Error bounds on the spatial extent of GeF₂

GeF₂ lies in the yz plane, with z pointing from Ge along the bisector of its two equal bonds. It has Ge–F = 1.76 Å and ∠FGeF = 97°. Ĥ is the Coulomb Hamiltonian of 10 electrons (40 more are frozen) in 9 orbitals: 11a₁² 4b₁² 2a₂² 7b₂² 12a₁² of Hartree–Fock (RHF) in cc-pVDZ, and the span of their 4 most occupied MP2 natural virtuals. Its rounded integrals define a finite-basis problem, not the continuum one. Energies are in mEh, with totals counted from E(RHF) = −2274.289 Eh. The Fock levels are 11a₁ −640 (93% on F), 4b₁ −631 (91% on F), 2a₂ −607 (100% on F), 7b₂ −597 (100% on F), 12a₁ −433 (75% on Ge), 5b₁ 420, 8b₂ 590, 13a₁ 850 and 3a₂ 1346. Percentages are uncertified weights of orbitals on sets of like atoms and, below, of vectors in excitations i → a of the RHF determinant (only the largest are listed).

ψ is the lowest of 1368 ¹A₁ states (in C₂v), and A is the spatial extent, Σr² over the 10 active electrons, about the centre of nuclear charge (in a₀²). Operators are projected on these states. Enclose ⟨A⟩ in ψ from the means E, a and standard deviations σ, Δ of Ĥ, A in trial states φ: configuration interaction truncated by excitation rank. A sharp floor under the second level may be used. Bounds are rounded outwards. Widths are taken from the printed bounds; other table entries, intermediate steps and diagnostics use unrounded values.

As an exception, ratios quoted in the text come from the printed numbers. Bounds on sin θ and the margin after ± are rounded up, and the worst-case cos θ down.

The one-electron matrix of A has the rounded eigenvalues 7.58, 8.66, 8.67, 8.78, 9.52, 9.62, 9.72, 10.94, 11.68. Filling the unrounded ones from either end with 5 pairs gives A₋ = 86.4 ≤ A ≤ A₊ = 103. Shell by shell, RHF gives 2×9.483 (11a₁) + 2×9.493 (4b₁) + 2×9.688 (2a₂) + 2×9.941 (7b₂) + 2×9.319 (12a₁) ≈ 95.85. The determinant's Δ² = 2×1.35² (2a₂ → 3a₂) + 2×1.13² (7b₂ → 8b₂) + 2×0.609² (11a₁ → 13a₁) + 2×0.594² (12a₁ → 13a₁) + 2×0.321² (4b₁ → 5b₁) ≈ 2.80², and its σ² = 422² is 13% 4b₁ 2a₂ → 5b₁ 3a₂, 11% 2a₂ 7b₂ → 5b₁ 13a₁ and 10% 4b₁ 7b₂ → 13a₁ 3a₂. The second ¹A₁ level (76% 4b₁ → 5b₁), rounded down, is β = 656. A verified Cholesky factorization of Ĥ − β plus a rank-one term proves that only ψ lies below it (this step needs the whole matrix, and is not timed below).

Write ψ = φ cos θ + χ sin θ, with χ ⊥ φ. Any admixture of levels above β adds to the spread of φ's energy, so (Temple, Eckart) tan θ ≤ σ/(β − E), which for CISD is 110.0/(656 + 69.5): at worst, sin θ = 0.1500 and cos θ = 0.9886. If B ⪰ 0 has mean b in φ, Cauchy–Schwarz gives ⟨B⟩ ≥ ⟨ψ|B|φ⟩²/b ≥ (b cos θ − Δ sin θ)²/b for a positive bracket (Weinhold). Here a = 95.91 and Δ = 2.586. For B = A − 86.4 the bracket is 9.51×0.9886 − 2.586×0.1500 = 9.01, so ⟨A⟩ ≥ 86.4 + 9.01²/9.51 ≈ 94.9. For B = 103 − A the bracket is 7.09×0.9886 − 2.586×0.1500 = 6.62, so ⟨A⟩ ≤ 103 − 6.62²/7.09 ≈ 96.9. Without Δ, the bound a ± (A₊ − A₋) sin θ = 95.91 ± 2.49 is 2.5 times as wide.

The same steps for each trial state, with the milliseconds taken to find it, give:
φ | dimension | ms | E | σ | a | Δ | sin θ ≤ | lower | upper
RHF | 1 | <0.1 | 0.0 | 422 | 95.85 | 2.80 | 0.542 | 90.7 | 100.2
CISD | 66 | 0.7 | −69.5 | 110 | 95.91 | 2.59 | 0.150 | 94.9 | 96.9
CISDT | 276 | 5 | −70.9 | 83.0 | 95.88 | 2.59 | 0.114 | 95.1 | 96.6
CISDTQ | 717 | 77 | −72.3 | 16.6 | 95.89 | 2.58 | 0.0228 | 95.76 | 96.01
CISDTQ5 | 1116 | 260 | −72.3 | 8.43 | 95.89 | 2.58 | 0.0116 | 95.82 | 95.95
CISDTQ56 | 1322 | 340 | −72.3 | 1.08 | 95.886 | 2.58 | 0.00148 | 95.878 | 95.895

The RHF value, 95.8474, is first excluded by CISDTQ56, and that proves that correlation in this space raises ⟨A⟩ by 0.030 to 0.048 a₀². The width at CISDTQ56 is 44% of 0.0390, the distance from RHF's 95.8474 to the uncertified true 95.8864.

Diagonalization (uncertified) gives E₀ = −72.33 and ⟨A⟩ = 95.8864, and locates the slack. For some of the trial states, the table compares the bound on sin θ that an exact E₀ would allow with the true value, and then shows what the error χ is made of and how much it changes ⟨A⟩:
φ | E − E₀ | Eckart's √((E − E₀)/(β − E₀)) | true sin θ | χ | unsigned cosine of χ and (A − a)φ | linear term, sin 2θ ⟨χ, Aφ⟩ | ⟨A⟩ − a
CISD | 2.8 | 0.062 | 0.027 | 48% triples | 0.13 | −0.018 | −0.020
CISDT | 1.5 | 0.045 | 0.018 | 93% quadruples | 0.027 | 0.0026 | 0.0018
CISDTQ | 0.045 | 0.0079 | 0.0028 | 78% 5-fold excitations | 0.030 | −0.00044 | −0.00046
CISDTQ5 | 0.010 | 0.0038 | 0.0012 | 97% 6-fold excitations | 0.0037 | 2.3×10⁻⁵ | 1.9×10⁻⁵
CISDTQ56 | 0.00015 | 0.00045 | 0.00014 | 88% 7-fold excitations | 0.0019 | −1.4×10⁻⁶ | −1.4×10⁻⁶

At CISDT, the bound on sin θ is 6.3 times the truth: it allows for an error only 728 above E₀, while the root-mean-square excitation is 4500. For CISDT, (A − a)φ is 95% singles and χ mainly quadruples, and taking the two as parallel overstates the linear term 37-fold.

With CISDTQ56's sin θ ≤ 0.00148, other observables are bounded too:
observable | range | RHF | a | Δ | lower | upper
dipole moment μ_z, Σqz over all charges q, about the centre of nuclear charge (in D) | [−17.1, 15] | −2.974 | −2.803 | 2.34 | −2.811 | −2.796
number of promoted electrons, the total occupation of the orbitals that RHF leaves empty | [0, 8] | 0 | 0.0631 | 0.353 | 0.0620 | 0.0643

Varying ∠FGeF, with new orbitals, CISDTQ56 gives:
∠FGeF | β − E | σ | sin θ ≤ | range | a | Δ | lower | upper
90° | 728 | 1.05 | 0.00144 | [83.8, 100.9] | 93.038 | 2.67 | 93.030 | 93.046
97° | 728 | 1.08 | 0.00148 | [86.4, 103] | 95.886 | 2.58 | 95.878 | 95.895
120° | 693 | 1.20 | 0.00173 | [92.3, 111.4] | 104.598 | 2.34 | 104.589 | 104.607
140° | 629 | 1.39 | 0.00221 | [95.8, 118.4] | 110.606 | 2.17 | 110.595 | 110.616
160° | 507 | 1.63 | 0.00322 | [97.4, 122.9] | 114.475 | 2.11 | 114.461 | 114.489

So ⟨A⟩ rises at each step from 90° to 160°.